Testing six moments of two boson modes

The a are boson annihilation operators. Does any state have these means?
  (a) ⟨a₁⁴⟩ = 0.7, ⟨a₁†a₁⟩ = 0.8, ⟨a₂†a₁³⟩ = −0.1, ⟨a₁†²a₁²⟩ = 0.1, ⟨a₁†a₁²a₂⟩ = 0.2, ⟨a₁†a₂†a₁a₂⟩ = 0.8
  (b) ⟨a₁⁴⟩ = 0.4, ⟨a₁†a₁⟩ = 0.05, ⟨a₂†a₁³⟩ = 0.3, ⟨a₁†²a₁²⟩ = 0.1, ⟨a₁†a₁²a₂⟩ = −0.1, ⟨a₁†a₂†a₁a₂⟩ = 0.05
  (c) ⟨a₁⁴⟩ = 0.6, ⟨a₁†a₁⟩ = 0.5, ⟨a₂†a₁³⟩ = 0, ⟨a₁†²a₁²⟩ = 0.1, ⟨a₁†a₁²a₂⟩ = −0.2, ⟨a₁†a₂†a₁a₂⟩ = 0.15
  (d) ⟨a₁⁴⟩ = 0.4, ⟨a₁†a₁⟩ = 0.72, ⟨a₂†a₁³⟩ = 0.9, ⟨a₁†²a₁²⟩ = 0.32, ⟨a₁†a₁²a₂⟩ = −0.4, ⟨a₁†a₂†a₁a₂⟩ = 0.12

(a) For A = x₁·a₁†² + x₂·a₁² + x₃·a₂†a₁ with real x, every state has ⟨A†A⟩ = xᵀMx ≥ 0. Here Mᵢⱼ is the real part of ⟨Oᵢ†Oⱼ⟩, for the operators O in A. The given means are real, so the adjoint of each operator has the same mean:
  M₁₁ = 2 + 4⟨a₁†a₁⟩ + ⟨a₁†²a₁²⟩; M₁₂ = ⟨a₁⁴⟩; M₁₃ = ⟨a₂†a₁³⟩
  M₂₂ = ⟨a₁†²a₁²⟩; M₂₃ = ⟨a₁†a₁²a₂⟩
  M₃₃ = ⟨a₁†a₁⟩ + ⟨a₁†a₂†a₁a₂⟩
With the given numbers, M = [[5.3, 0.7, −0.1], [0.7, 0.1, 0.2], [−0.1, 0.2, 1.6]]. No principal 2 × 2 minor is negative. Completing squares,
  10xᵀMx = (7x₁ + x₂ + 2x₃)² + (1/4)(4x₁ − 15x₃)² − (177/4)x₃².

The squared forms are independent, so a negative coefficient makes xᵀMx negative for some x, and no state has these means. For example, A = a₂†a₁ − 6a₁² + a₁†² demands 2 + 5⟨a₁†a₁⟩ + 2⟨a₂†a₁³⟩ − 12⟨a₁⁴⟩ + ⟨a₁†a₂†a₁a₂⟩ − 12⟨a₁†a₁²a₂⟩ + 37⟨a₁†²a₁²⟩ ≥ 0, but 2 + 5·0.8 + 2·(−0.1) − 12·0.7 + 0.8 − 12·0.2 + 37·0.1 = −0.5.

(b) With the given numbers, M = [[2.3, 0.4, 0.3], [0.4, 0.1, −0.1], [0.3, −0.1, 0.1]]. Completing squares,
  10xᵀMx = (4x₁ + x₂ − x₃)² + 7(x₁ + x₃)² − 7x₃².

No state has these means: A = −2a₂†a₁ − 2a₁² + a₁†² demands 2 + 8⟨a₁†a₁⟩ − 4⟨a₂†a₁³⟩ − 4⟨a₁⁴⟩ + 4⟨a₁†a₂†a₁a₂⟩ + 8⟨a₁†a₁²a₂⟩ + 5⟨a₁†²a₁²⟩ ≥ 0, but 2 + 8·0.05 − 4·0.3 − 4·0.4 + 4·0.05 + 8·(−0.1) + 5·0.1 = −0.5.

(c) With the given numbers, M = [[4.1, 0.6, 0], [0.6, 0.1, −0.2], [0, −0.2, 0.65]]. Completing squares,
  20xᵀMx = (1/13)(−4x₂ + 13x₃)² + (2/65)(78x₁ + 5x₂)² − (526/5)x₁².

No state has these means: A = −a₂†a₁ − 4a₁² + a₁†² demands 2 + 5⟨a₁†a₁⟩ − 2⟨a₂†a₁³⟩ − 8⟨a₁⁴⟩ + ⟨a₁†a₂†a₁a₂⟩ + 8⟨a₁†a₁²a₂⟩ + 17⟨a₁†²a₁²⟩ ≥ 0, but 2 + 5·0.5 − 8·0.6 + 0.15 + 8·(−0.2) + 17·0.1 = −0.05.

(d) With the given numbers, M = [[5.2, 0.4, 0.9], [0.4, 0.32, −0.4], [0.9, −0.4, 0.84]]. Completing squares,
  50xᵀMx = (5x₁ + 4x₂ − 5x₃)² + (1/17)(70x₁ + 17x₃)² − (905/17)x₁².

No state has these means: A = −3a₂†a₁ − 4a₁² + a₁†² demands 2 + 13⟨a₁†a₁⟩ − 6⟨a₂†a₁³⟩ − 8⟨a₁⁴⟩ + 9⟨a₁†a₂†a₁a₂⟩ + 24⟨a₁†a₁²a₂⟩ + 17⟨a₁†²a₁²⟩ ≥ 0, but 2 + 13·0.72 − 6·0.9 − 8·0.4 + 9·0.12 + 24·(−0.4) + 17·0.32 = −0.32.